The best shape of cluster for the t–J model on the stacked Lieb lattice at n = 1/3

Spin-½ electrons move on an infinite three-dimensional lattice with sites A, B and C in each cell, and the operators c are projected so that no site is doubly occupied. Each cell's bonds, with the far end's cell offset in brackets, are of three types:
  α: A–B, A–C, B–A(1,0,0), C–A(0,1,0), with t = 1, J = 0.4
  β (between layers): A–A(0,0,1), with t = 0.25, J = 0.03
  γ (between layers): B–B(0,0,1), C–C(0,0,1), with t = 0.25, J = 0.03
Coordination numbers are 6 for A, and 4 for B and C.

  H = Σ_bonds [−t T_ij + J(S_i·S_j − (1/4) n_i n_j)],

with T_ij = Σ_σ (c†_iσ c_jσ + h.c.), n_i = n_i↑ + n_i↓ and S_i the spin at i. There are n = 1/3 electrons per site, or 1 per cell, and e is the ground-state energy per site.

Which of these clusters of seven sites gives the highest lower bound on e? Sites are named by position, so B100 is site B of cell (1,0,0).
  (a) A000 A001 A002 A003 A004 B004 B005
  (b) B000 A001 B001 A002 C002 C003 C004
  (c) A001 A002 B002 B003 A100 A101 A102
  (d) A000 B000 C000 B001 A010 A011 A012
  (e) B011 B012 C101 A110 A111 B111 C111
  (f) A000 B000 A001 B001 B002 B003 B004
  (g) A000 B000 C000 A001 B001 A100 A101
  (h) A000 B000 C000 A001 B001 C001 A010
  (i) B010 B011 C100 C101 A110 B110 A111

Bounds are rounded outwards (lower ones down, upper ones up). Gaps come from the printed numbers.

Averaging a ground state over the lattice's symmetries keeps its energy and gives equivalent terms equal means. The equivalent sites are B ~ C. So if a cluster operator h has the same total coefficient, for each type of term, as one cell of H − μ Σ n_i, then 3e − μ = ⟨h⟩, which is at least the lowest level λ of h over all sectors of particle number and Sᶻ. Each bound has its own best μ, and a cluster's means refer to a mixture of the lowest states of h with the right density. A cell has four α bonds, one β bond and two γ bonds, so with the sites numbered as listed, equal weights are:
cluster | bonds | shape | weight of a bond (α, β, γ) | of a site (A, B)
(a) | α 56, β 12 23 34 45, γ 67 | path | 4, 1/4, 2 | 1/5, 1
(b) | α 23 45, β 24, γ 13 56 67 | path | 2, 1, 2/3 | 1/2, 2/5
(c) | α 23 37, β 12 56 67, γ 34 | tree | 2, 1/3, 2 | 1/5, 1
(d) | α 12 13 35, β 56 67, γ 24 | path | 4/3, 1/2, 2 | 1/4, 2/3
(e) | α 15 35 56 57, β 45, γ 12 | tree | 1, 1, 2 | 1/2, 2/5
(f) | α 12 34, β 13, γ 24 45 56 67 | 4-ring, three dangling sites | 2, 1, 1/2 | 1/2, 2/5
(g) | α 12 13 26 45 57, β 14 67, γ 25 | two 4-rings, one dangling site | 4/5, 1/2, 2 | 1/4, 2/3
(h) | α 12 13 37 45 46, β 14, γ 25 36 | two 4-rings, one dangling site | 4/5, 1, 1 | 1/3, 1/2
(i) | α 15 27 35 47 56, β 57, γ 12 34 | two 4-rings, one dangling site | 4/5, 1, 1 | 1/2, 2/5

Upper bounds come from trial states. Uncorrelated sites, filled at random, have energy about −0.0156. A Fermi sea with one fixed spin direction on each site (a net spin of 0.17 per site) gives e ≤ −0.6412. Separate rods holding 11/21 of the bonds, in matrix-product states of bond dimension 120, give e ≤ −0.6371. A gap is the distance from a lower bound to −0.6412, relative to the energy −0.0156 + 0.6412 = 0.6256 gained over the uncorrelated sites.

Each bound is at its best μ. N lists the particle numbers in one optimal mixture, with uncertified probabilities.
cluster | equal weights | optimized weights | gap | N | seconds
(a) | −1.3915 | −1.0503 | 65% | 1 (0.03), 2 (0.35), 3 (0.39), 4 (0.20), 5 (0.03) | 0.5
(b) | −1.3580 | −1.0368 | 63% | 2 (0.73), 3 (0.27) | 0.3
(c) | −1.1447 | −0.9474 | 49% | 2 (0.496), 3 (0.503), others (0.001) | 0.3
(d) | −1.0986 | −0.9394 | 48% | 2 (0.46), 3 (0.54) | 0.3
(e) | −0.9608 | −0.8841 | 39% | 2 (0.72), 3 (0.28) | 0.2
(f) | −1.3605 | −1.0155 | 60% | 1 (0.12), 2 (0.50), 3 (0.36), 4 (0.02) | 0.4
(g) | −0.9246 | −0.8844 | 39% | 2 (0.53), 3 (0.47) | 0.3
(h) | −0.9333 | −0.8924 | 40% | 2 (0.59), 3 (0.41) | 0.3
(i) | −0.9140 | −0.8984 | 41% | 2 (0.73), 3 (0.27) | 0.2

Cluster (e) is best after optimization, while with equal weights (i) is best. More bonds do not settle it: (g) has 8, against 6 in (e). Reweighting helps (f) most, by 0.3450.

The weights of (a), at μ = −2.64, round to
  h = −4 T_56 − 0.25 T_45 − 0.5 T_67 + 1.6 S_5·S_6 + 0.02 S_3·S_4 + 0.01 S_4·S_5 + 0.06 S_6·S_7 − 0.4 n_5 n_6 + 0.0025 n_3 n_4 − 0.01 n_4 n_5 − 0.015 n_6 n_7 − 0.01 n_4 + 2.65 n_5 + 5.16 n_6 + 0.12 n_7.
With 0, 1, 2, … electrons the lowest levels are about 0.00, −0.510, −0.511, −0.515, −0.515, −0.515, −0.25, 6.28. The proved minimum gives e ≥ [−0.5154 − 2.64]/3 = −1.0518. A separate certificate, not shown, has less rounded coefficients, and its own minimum over all particle numbers gives −1.0503.

For (e), at μ = −1.22, h is the sum over rows of the coefficient times the average of the operators.
operators | equal share | mean at equal shares (uncertified) | optimized coefficient, rounded
T_ij on α bonds, total −4:
  T_15 | 1/4 | 0.53 | −2.11
  T_35, T_56, T_57 | 3/4 | 0.60 | −1.89
S_i·S_j on α bonds, total 1.6:
  S_1·S_5 | 1/4 | −0.10 | 1.2
  S_3·S_5, S_5·S_6, S_5·S_7 | 3/4 | −0.09 | 0.4
n_i n_j on α bonds, total −0.4:
  n_1 n_5 | 1/4 | 0.20 | −1.63
  n_3 n_5, n_5 n_6, n_5 n_7 | 3/4 | 0.12 | 1.23
n_i on A, total 1.22:
  n_4 | 1/2 | 0.03 | −0.05
  n_5 | 1/2 | 0.53 | 1.27
n_i on B and C, total 2.44:
  n_1 | 1/5 | 0.46 | 2.23
  n_2 | 1/5 | 0.31 | 0.15
  n_3, n_6, n_7 | 3/5 | 0.34 | 0.06
The terms that leave no choice add −0.25 T_45 − 0.5 T_12 + 0.03 S_4·S_5 − 0.0075 n_4 n_5 + 0.06 S_1·S_2 − 0.015 n_1 n_2.
The levels are about 0.00, −1.17, −1.432, −1.432, −1.27, −0.94, −0.03, 2.32. The proved minimum gives e ≥ [−1.4323 − 1.22]/3 = −0.8841. Equal weights let ⟨n_5⟩ exceed ⟨n_4⟩ by 0.50, and the optimum brings both to about 0.44.

The gap 0.2429 of (e) splits among the terms of H by the difference of their uncertified means:
term | coefficient per site | mean in the bound | in the best trial state | part of the gap
T_ij on α bonds | −4/3 | 0.553 | 0.474 | 0.105
T_ij on β bonds | −1/12 | 0.356 | 0.021 | 0.028
T_ij on γ bonds | −1/6 | 0.474 | 0.041 | 0.072
S_i·S_j on α bonds | 8/15 | −0.051 | 0.017 | 0.036
Five smaller terms, not listed, make up 0.002.

Two shapes can share H, each adding its own λ. Pairing (e) with (g) gives −0.8686, with (h) −0.8732, with (i) −0.8797 and with (f) −0.8822, and pairing it with (a), (b), (c) or (d) gains nothing at this precision.

Result: −0.8686 ≤ e ≤ −0.6412, a gap of 36%. The lower bound comes from pairing (e) with (g), by a separate certificate that is not shown.

With J tripled, the optimized bounds become (a) −1.0555, (b) −1.0437, (c) −0.9901, (d) −0.9911, (e) −0.9629, (f) −1.0297, (g) −0.9401, (h) −0.9479 and (i) −0.9601, so now (g) is best.